Quantum energy of a crystal with the diatomic honeycomb structure at T = 1/8

An infinite planar crystal has lattice vectors (1, 1) and (−1, 2) along two unit axes at 60°, with A of mass 3 at (0, 0) and B of mass 1 at (1, 0). Each pair along a unit vector n has energy ½κ(n·(u − u′))² in its in-plane displacements, with κ = 2 at distance 1 and κ = 1 at distance √3. With ħ and Boltzmann's constant 1, bound W, the excess of the quantum over the classical mean energy per mode.

Bounds are rounded outwards (lower ones down, upper ones up), and the gaps between them come from the printed numbers.

W is the mean of g = T(y coth y − 1), y = 4√x, over the eigenvalues x = ω² of D, the matrix of force constants with each row divided by the mass of its site. As a sum of 2Tx/(x + ν²) over Matsubara frequencies ν, g(x) has derivatives of alternating sign. Since (a − b)² ≤ 2a² + 2b² for each spring, x is at most twice the highest ω² of one atom with the rest clamped, so x ≤ 12.

Site A has three springs of 2 to mass 1 and six springs of 1 to mass 3, so its own block of D has eigenvalues 2, 2 and it adds to tr D² 2×2² + 3×4/3 + 6×1/9 = 38/3.
Site B has three springs of 2 to mass 3 and six springs of 1 to mass 1, so its own block of D has eigenvalues 6, 6 and it adds to tr D² 2×6² + 3×4/3 + 6×1 = 82.

For k = 0, 1, …, the moments mₖ = ⟨xᵏ⟩ begin 1, 4, 71/3, 2905/18, 14125/12, 965507/108, 135753823/1944. The means of (12 − x)xᵏ begin 8, 73/3, 2207/18, 9115/12, 559993/108, 72795689/1944.

A Gauss, Radau or Lobatto rule replaces the spectrum by a few weighted nodes with the same moments up to order K, fixing none, one or both ends of x's range as nodes. The others are the roots of a polynomial that is orthogonal under the weight which vanishes at those ends. The rule integrates a Hermite interpolant of g, whose remainder has one sign, so rules with a node at 0 give lower bounds and the others upper bounds.
K = 1: Lobatto gives (2/3) g(0) + (1/3) g(12), so W ≥ 0.535.
   Gauss gives g(4), so W ≤ 0.876.
K = 2: Radau gives (23/71) g(0) + (48/71) g(71/12), so W ≥ 0.737.
   Radau gives (192/215) g(73/24) + (23/215) g(12) ≈ 0.66711 + 0.17192, so W ≤ 0.840.
K = 3: Lobatto gives 0.2642 g(0) + 0.69373 g(2207/438) + 0.042036 g(12) ≈ 0 + 0.6919 + 0.0676, so W ≥ 0.759.
   Gauss, from the roots of 138x² − 1201x + 1538, gives 0.5630 g(1.560) + 0.43704 g(7.1425) ≈ 0.2813 + 0.5294, so W ≤ 0.811.
K = 4: Radau, from the roots of 13842x² − 143985x + 293425, gives 0.1536 g(0) + 0.50627 g(2.7818) + 0.3401 g(7.620) ≈ 0 + 0.3589 + 0.4269, so W ≥ 0.785.
   Radau, from the roots of 62982x² − 501087x + 558853, gives 0.508566 g(1.34147) + 0.47896 g(6.6146) + 0.01247 g(12) ≈ 0.23100 + 0.55605 + 0.02004, so W ≤ 0.808.
K = 5: Lobatto, from the roots of x² − 9.577x + 17.04, gives 0.12665 g(0) + 0.47935 g(2.362) + 0.38877 g(7.215) + 0.0052349 g(12) ≈ 0 + 0.308 + 0.474 + 0.008, so W ≥ 0.790.
   Gauss, from the roots of 3245688x³ − 44221086x² + 159829017x − 116568346, gives 0.3908 g(0.9722) + 0.3712 g(4.572) + 0.2380 g(8.080) ≈ 0.1440 + 0.3505 + 0.3085, so W ≤ 0.803.

Gaps are relative to the last row's midpoint, W ≈ 0.800, and some odd K are skipped.
K | W ≥ | W ≤ | gap/W
6 | 0.7964 | 0.8022 | 0.73%
7 | 0.7972 | 0.8008 | 0.45%
8 | 0.7987 | 0.8006 | 0.24%
10 | 0.79946 | 0.80007 | 0.076%
12 | 0.79964 | 0.79987 | 0.029%
14 | 0.799719 | 0.799792 | 0.0091%
16 | 0.799744 | 0.799771 | 0.0034%
18 | 0.7997517 | 0.7997607 | 0.0011%
These rules and 18 exact moments took 0.3 s. The Wigner–Kirkwood series begins 8/3 − 2272/135 + 42496/243 − 1157120/567 ≈ −1880, with growing terms. Over a range of T, K = 8 gives:
T | W ≥ | W ≤
1/2 | 0.503534 | 0.503536
1/4 | 0.68471 | 0.68483
1/8 | 0.7987 | 0.8006
1/16 | 0.8581 | 0.8627
1/32 | 0.8879 | 0.8939

Taking diagonal elements on A alone, with moments 1, 2, 19/3, 991/36, 591/4, 195071/216, …, bounds its kinetic energy per coordinate: 0.3300066 ≤ ⟨p²/2m⟩ ≤ 0.3300110, where classically it is 1/16.